Choosing moments to bound the energy of a 2×4 ladder in the attractive Hubbard model

The eight sites have one orbital each, and the 10 bonds are 1–2–3–4, 5–6–7–8, 1–5, 2–6, 3–7 and 4–8. The Hamiltonian is H = −t Σ hᵢⱼ + U Σ nᵢ↑nᵢ↓, where hᵢⱼ = Σσ (c†ᵢσ cⱼσ + h.c.) hops along a bond. Here t = 1 and U = −2, so energies are in units of t.

E₀ is the lowest energy of this finite lattice model with four electrons. Which of 12 families of constraints raise a lower bound on it most cheaply?

Bounds are rounded outwards (lower ones down, upper ones up). Unless stated otherwise, gaps and percentages come from the printed numbers.

The one-electron levels are ±2.618, ±1.618, ±0.618 and ±0.382, so four free electrons close a shell below a gap of 1.000, at a total of −8.47. With the interaction, the best determinant found gives E₀ ≤ −9.4721, and a Lanczos vector of spin 0 over 784 determinants gives E₀ ≤ −9.8202. Their difference, 0.3481, serves as the correlation energy.

A ground state makes the matrix ⟨A†B⟩ positive semidefinite for A, B in any list of operators, and has ⟨A†(Σnᵢ − 4)⟩ = 0, so the least ⟨H⟩ under these conditions is a lower bound. The first list has 1, cᵢσ, nᵢ, nᵢ↑nᵢ↓, cᵢ↑cᵢ↓, the spins Sᵢ and their adjoints. Averaging over spin rotations and the four permutations of the sites that preserve H leaves 68 unknown moments, and the bound is −12.4722, which up to rounding is the free value plus U for two pairs. No state has the optimal moments found. They make site 2 empty, single and double with probabilities p₀ = 0.750, p₁ = 0.000 and p₂ = 0.250, for which Cauchy–Schwarz limits √(⟨h₁₂⟩² + ⟨h₂₃⟩² + ⟨h₂₆⟩²) to √(8p₁)(√p₀ + √p₂) = 0.00, yet they have √(0.894² + 0.447² + 1.000²) = 1.41.

At site 2 the equations of motion are
  [c₂↑, H] = −c₁↑ − c₃↑ − c₆↑ − 2n₂↓c₂↑,
  [n₂↓c₂↑, H] = −2n₂↓c₂↑ − (n₂↓c₁↑ − S⁻₂c₁↓ + c†₁↓c₂↑c₂↓) − (n₂↓c₃↑ − S⁻₂c₃↓ + c†₃↓c₂↑c₂↓) − (n₂↓c₆↑ − S⁻₂c₆↓ + c†₆↓c₂↑c₂↓).
They suggest some of these 12 candidates, each taken together with adjoints, spin-rotated images and i ↔ j:
- Hubbard operators: nᵢ↓cᵢ↑ on the 8 sites
- spin-flip hops: c†ᵢ↑cⱼ↓ on the 10 bonds
- triplet pairs: cᵢ↑cⱼ↑ on the 10 bonds
- spin-dressed electrons: Sᶻᵢcⱼ↑ + S⁻ᵢcⱼ↓ on the 10 bonds
- charge-dressed electrons: nᵢcⱼ↑ on the 10 bonds
- pair-dressed holes: c†ⱼ↓cᵢ↑cᵢ↓ on the 10 bonds
- electron triples: cᵢ↑cᵢ↓cⱼ↑ on the 10 bonds
- assisted hops: Σσ (nᵢ,−σ − ½)c†ᵢσ cⱼσ on the 10 bonds
- distant charge dressings: nᵢcₖ↑ on the 10 pairs i, k two bonds apart
- distant pair dressings: c†ₖ↓cᵢ↑cᵢ↓ on the 10 pairs i, k two bonds apart
- three-site operators: the spin-½ parts of c†cc, one factor per site, on the 16 connected triples
- three-site density matrices: ρ ⪰ 0 on the 16 connected triples

Each round tries every candidate left. The table gives the share of the remaining gap that it closes, and in brackets the moments that it adds. Of those that close at least 2% and a third of the round's largest share, the best per added moment is kept. A row ends when its family is kept. We stop after six rounds. Figures for sets whose bounds aren't printed use unrounded values.

candidate | round 1 | round 2 | round 3 | round 4 | round 5 | round 6
Hubbard operators | 91% (24)
spin-flip hops | 51% (52) | 0% (47) | 0% (47) | 0% (43) | 0% (43) | 0% (43)
triplet pairs | 0% (16) | 0% (16) | 0% (16) | 0% (16) | 0% (16) | 0% (16)
spin-dressed electrons | 51% (86) | 45% (107) | 28% (166) | 28% (221) | 33% (274) | 41% (317)
charge-dressed electrons | 0% (84) | 50% (105)
pair-dressed holes | 0% (78) | 15% (103) | 49% (166)
electron triples | 0% (71) | 0% (63) | 1% (55) | 3% (31) | 2% (31) | 0.5% (17)
assisted hops | 45% (182) | 0.1% (170) | 0% (154) | 0% (142) | <0.1% (132) | <0.1% (132)
distant charge dressings | 0% (82) | 18% (98) | 28% (129) | 36% (182)
distant pair dressings | 0% (79) | 24% (104) | 28% (174) | 37% (207) | 47% (209)
three-site operators | 11% (785) | 31% (917) | 56% (1135) | 64% (1242) | 63% (1379) | 61% (1467)
three-site density matrices | 81% (289) | 33% (272) | 21% (228) | 18% (180) | 28% (172) | 24% (172)

round | added | moments | largest block | seconds for the kept set | E₀ ≥ | gap/correlation energy
1 | Hubbard operators | 92 | 4 | 0.04 | −10.0532 | 67%
2 | charge-dressed electrons | 197 | 9 | 0.08 | −9.9367 | 33%
3 | pair-dressed holes | 363 | 14 | 0.2 | −9.8798 | 17%
4 | distant charge dressings | 545 | 19 | 0.7 | −9.8586 | 11%
5 | distant pair dressings | 754 | 24 | 0.8 | −9.8407 | 5.9%
6 | three-site density matrices | 926 | 24 | 1.8 | −9.8357 | 4.5%

The charge-dressed electrons work together with the Hubbard operators: they raise the bound by under 0.001 in round 1, but by 0.1165 in round 2. Once the Hubbard operators are in, the gain from three-site density matrices falls from 2.147 to 0.077. Leaving one family out of the final set multiplies its gap by 6.0 (Hubbard operators), 2.5 (charge-dressed electrons), 2.1 (pair-dressed holes), 1.69 (distant charge dressings), 1.79 (distant pair dressings) and 1.32 (three-site density matrices).

Here are some uncertified moments of the optima found, beside the symmetry-averaged trial state's. Spin correlations are left out where the energy needn't fix them yet.

moment | round 1 | round 2 | round 6 | trial state
⟨n₁⟩ | 0.472 | 0.483 | 0.493 | 0.496
⟨n₂⟩ | 0.528 | 0.517 | 0.507 | 0.504
⟨n₁↑n₁↓⟩ | 0.128 | 0.123 | 0.113 | 0.112
⟨n₂↑n₂↓⟩ | 0.137 | 0.120 | 0.109 | 0.106
⟨h₁₂⟩ | 0.831 | 0.830 | 0.851 | 0.855
⟨h₁₅⟩ | 0.860 | 0.881 | 0.921 | 0.933
⟨h₂₃⟩ | 0.563 | 0.533 | 0.462 | 0.445
⟨h₂₆⟩ | 0.881 | 0.919 | 0.941 | 0.949
⟨S₁·S₂⟩ | – | – | −0.065 | −0.064
⟨S₁·S₅⟩ | – | – | −0.073 | −0.073
⟨S₂·S₃⟩ | – | – | −0.022 | −0.019
⟨S₂·S₆⟩ | – | – | −0.072 | −0.072

The mean occupations per one-electron orbital, each rounded on its own, are:

level | round 1 | round 2 | round 6 | trial state
−2.618 | 1.949 | 1.966 | 1.939 | 1.938
−1.618 | 1.649 | 1.710 | 1.839 | 1.863
−0.618 | 0.220 | 0.153 | 0.085 | 0.062
−0.382 | 0.126 | 0.103 | 0.062 | 0.056
0.382 | 0.040 | 0.028 | 0.028 | 0.032
0.618 | 0.016 | 0.022 | 0.024 | 0.024
1.618 | 0.00006 | 0.012 | 0.015 | 0.014
2.618 | 0.00008 | 0.006 | 0.009 | 0.010

With the multipliers checked in interval arithmetic, the families kept give −9.8357 ≤ E₀ ≤ −9.8202. For other values of U, here is the bracket with the first list and Hubbard operators, and the share of it that one more family closes.

U | −8 | 1 | 2 | 4 | 8 | 16
E₀ ≤ | −18.255 | −8.038 | −7.713 | −7.274 | −6.820 | −6.468
E₀ ≥ | −18.840 | −8.090 | −7.865 | −7.615 | −7.381 | −7.205
spin-flip hops | 0% | 0% | 0% | 0% | 0% | 0%
triplet pairs | 0% | 0% | 0% | 0% | 0% | 0%
spin-dressed electrons | 27% | 64% | 64% | 62% | 60% | 59%
charge-dressed electrons | 53% | 51% | 44% | 37% | 33% | 31%
pair-dressed holes | 17% | 28% | 22% | 14% | 8% | 3%
electron triples | 0% | 0% | 0% | 0% | 0% | 0%
assisted hops | 0% | 10% | 16% | 23% | 31% | 41%
distant charge dressings | 18% | 31% | 28% | 22% | 16% | 10%
distant pair dressings | 13% | 23% | 17% | 13% | 7% | 3%
three-site operators | 8% | 64% | 62% | 57% | 50% | 44%
three-site density matrices | 37% | 40% | 36% | 36% | 35% | 31%